One proton and three neutrons in the 0f7/2 shell with a Gaussian force: bounds on the lowest I = 1, T = 1 level

One proton and three neutrons occupy one j = 7/2 orbit, a finite basis of 16 states, as in the simplest model of ⁴⁴Sc on a ⁴⁰Ca core. In MeV,
H = −2 n₀ − 0.77 n₁ − 0.49 n₂ − 0.83 n₃ − 0.1 n₄ − 0.97 n₅ + 0.08 n₆ − 2.57 n₇,
where n_J counts the pairs of angular momentum J = 0, …, 7 (isospin 1 for even J, 0 for odd). The pair energies come, scaled and rounded, from an attraction ∝ exp(−r²/μ²) in even partial waves, and a repulsion half as strong in odd ones, with μ = 1 in units of the oscillator length. Bound E, the lowest of the three levels with total spin I = 1 and isospin T = 1.

Bounds are rounded outwards (lower ones down, upper ones up), and the certificate's collected terms down. Gaps and percentages come from the printed numbers.

⟨H⟩ depends only on the mean n_J ≥ 0, so minimizing it under any conditions that every state obeys bounds E from below. There are 4·3/2 = 6 pairs, so E ≥ 6·(−2.57) = −15.42. Written as a sum over pairs, T² fixes Y = n₀ + n₂ + n₄ + n₆ at T(T + 1)/2 + 3·4·2/8 = 4. Likewise I² fixes X = 2 n₁ + 6 n₂ + 12 n₃ + 20 n₄ + 30 n₅ + 42 n₆ + 56 n₇ at I(I + 1) + 4·2·j(j + 1) = 2 + 126 = 128. These sum rules give −12.35, at n₀ = 76/21, n₆ = 8/21 and n₇ = 2.

The square of the rank-k multipole operator (k = 2, …, 7) can't be negative. Recoupled into pairs, it is G_k = 4 + 2 Σ R_k(J) n_J ≥ 0, with R_k(J) = −8(−1)^J{7/2 7/2 J; 7/2 7/2 k} (a 6j symbol). The isovector one (k ≥ 1) is G′_k = 12 + 2 (Σ_(J even) − 3 Σ_(J odd)) R_k(J) n_J ≥ 0. The SO(5) quasi-spin Casimir gives n₀ = [(4 − v)(18 − v)/4 + t(t + 1) − 2]/8 at seniority v and reduced isospin t. State counting allows (v, t) = (2, 0) and (4, 1), with n₀ = 3/4 and 0, so n₀ ≤ 3/4.

Of these 14 inequalities the minimum violates five. Each step imposes the violated one that raises the bound most. Only the closest runners-up are named, and bounds come from the unrounded minima.
1. Imposing n₀ ≤ 3/4 gives E ≥ −8.12, at n₀ = 3/4, n₁ ≈ 0.06481, n₂ = 13/4 and n₇ ≈ 1.935. In its place, G₇ (which was −3.2) would give −8.98, G₃ (which was −2.8) would give −10.87 and G₅ (which was −3.3) would give −10.94.
2. G′₁ = 12 − (126 n₀ − 354 n₁ + 102 n₂ − 234 n₃ + 46 n₄ − 18 n₅ − 42 n₆ + 294 n₇)/63 is −3.43 there. Imposing G′₁ ≥ 0 gives E ≥ −7.46, at n₀ = 3/4, n₁ = 17/54, n₂ = 23/8, n₆ = 3/8 and n₇ = 91/54. In its place, G₇ (which was −0.43) would give −7.81.
Now all 14 hold. For a certificate, subtract the conditions with rounded multipliers, collect terms, and give all 6 pairs the lowest coefficient:
H ≥ H − 1.415 (3/4 − n₀) − 0.1936 G′₁ − 1.667 (Y − 4) − 0.003542 (X − 128)
≥ 3.736 − 1.865 n₀ − 1.865 n₁ − 1.865 n₂ − 1.592 n₃ − 1.697 n₄ − 1.132 n₅ − 1.865 n₆ − 1.865 n₇
≥ 3.736 − 6·1.865 ≥ −7.46.
Leaving out one group at a time, the linear program falls to −8.66 without seniority and to −7.81 without the G′_k, and can spare the even-rank G_k or the odd-rank G_k.

Trial states in this sector bound E from above. One of greatest G₂, with n_J ≈ 0.17, 0.58, 2.34, 0.42, 0.47, 0.01, 1.02, 0.98, gives E ≤ −4.78. The best I = 1, T = 1 vector in 41 determinants (40 ms), with n_J ≈ 0.18, 0.58, 2.32, 0.43, 0.47, 0.01, 1.03, 0.98, gives E ≤ −4.79. The best vector's excess of 2.67 MeV over −7.46 comes from the certificate's terms (multiplier times value in the unrounded state), led by 0.1936·8.51 for G′₁ (62%), 1.415·0.571 for (3/4 − n₀) (30%), 0.273·0.434 for n₃ (4%) and 0.168·0.470 for n₄ (3%). The other 1% is rounding and smaller terms.

For O of the form a†a†a† (T1) or a†a†a (T2), the three-body terms of O†O + OO† ≥ 0 cancel, which leaves 37 matrix conditions on the n_J, of size ≤ 8. Step 2 violates five, above all T2 at rank 7/2 and isospin 1/2. That one implies −61 n₀ + 248 n₁ − 32 n₂ + 149 n₃ + 17 n₄ + 44 n₅ + 60 n₆ − 23 n₇ ≥ 0, where step 2 has −76, and this cut alone gives −6.96. With all 37, a minimum (uncertified) has n_J ≈ 0.75, 0.53, 2.24, 0.00, 0.52, 0.00, 0.49, 1.47.
conditions | E ≥ | gap | time
sum rules | −12.35 | 285% | <1 ms
linear program | −7.46 | 101% | 1 ms
+ T1 | −7.46 | 101% | 20 ms
+ T2 | −6.80 | 76% | 60 ms
Gaps to the upper bound are shares of the 2.65 MeV spread of the pair energies. So −6.80 ≤ E ≤ −4.79 MeV, with the lower bound from the T2 row, whose own certificate isn't printed.

Nearby spins have these numbers of levels, two lower bounds and upper bound.
I | levels | linear program | + T1, T2 | E ≤
1 | 3 | −7.46 | −6.80 | −4.79
2 | 3 | −7.80 | −7.19 | −5.60
3 | 5 | −7.42 | −6.88 | −5.02
4 | 4 | −7.75 | −7.16 | −5.66
5 | 5 | −7.36 | −6.85 | −5.04
6 | 4 | −7.67 | −7.12 | −6.01
7 | 4 | −7.27 | −6.80 | −5.87
8 | 2 | −6.12 | −5.71 | −4.65
The lowest T = 1 level lies at or below −6.01. Run on all 11 possible spins, listed or not, the linear program leaves I ≤ 8 for it, the least bound among the rest being −5.84 at I = 9. Adding T1 and T2 leaves I ≤ 7, the least bound among the rest being −5.84 at I = 9, where only the linear program was run.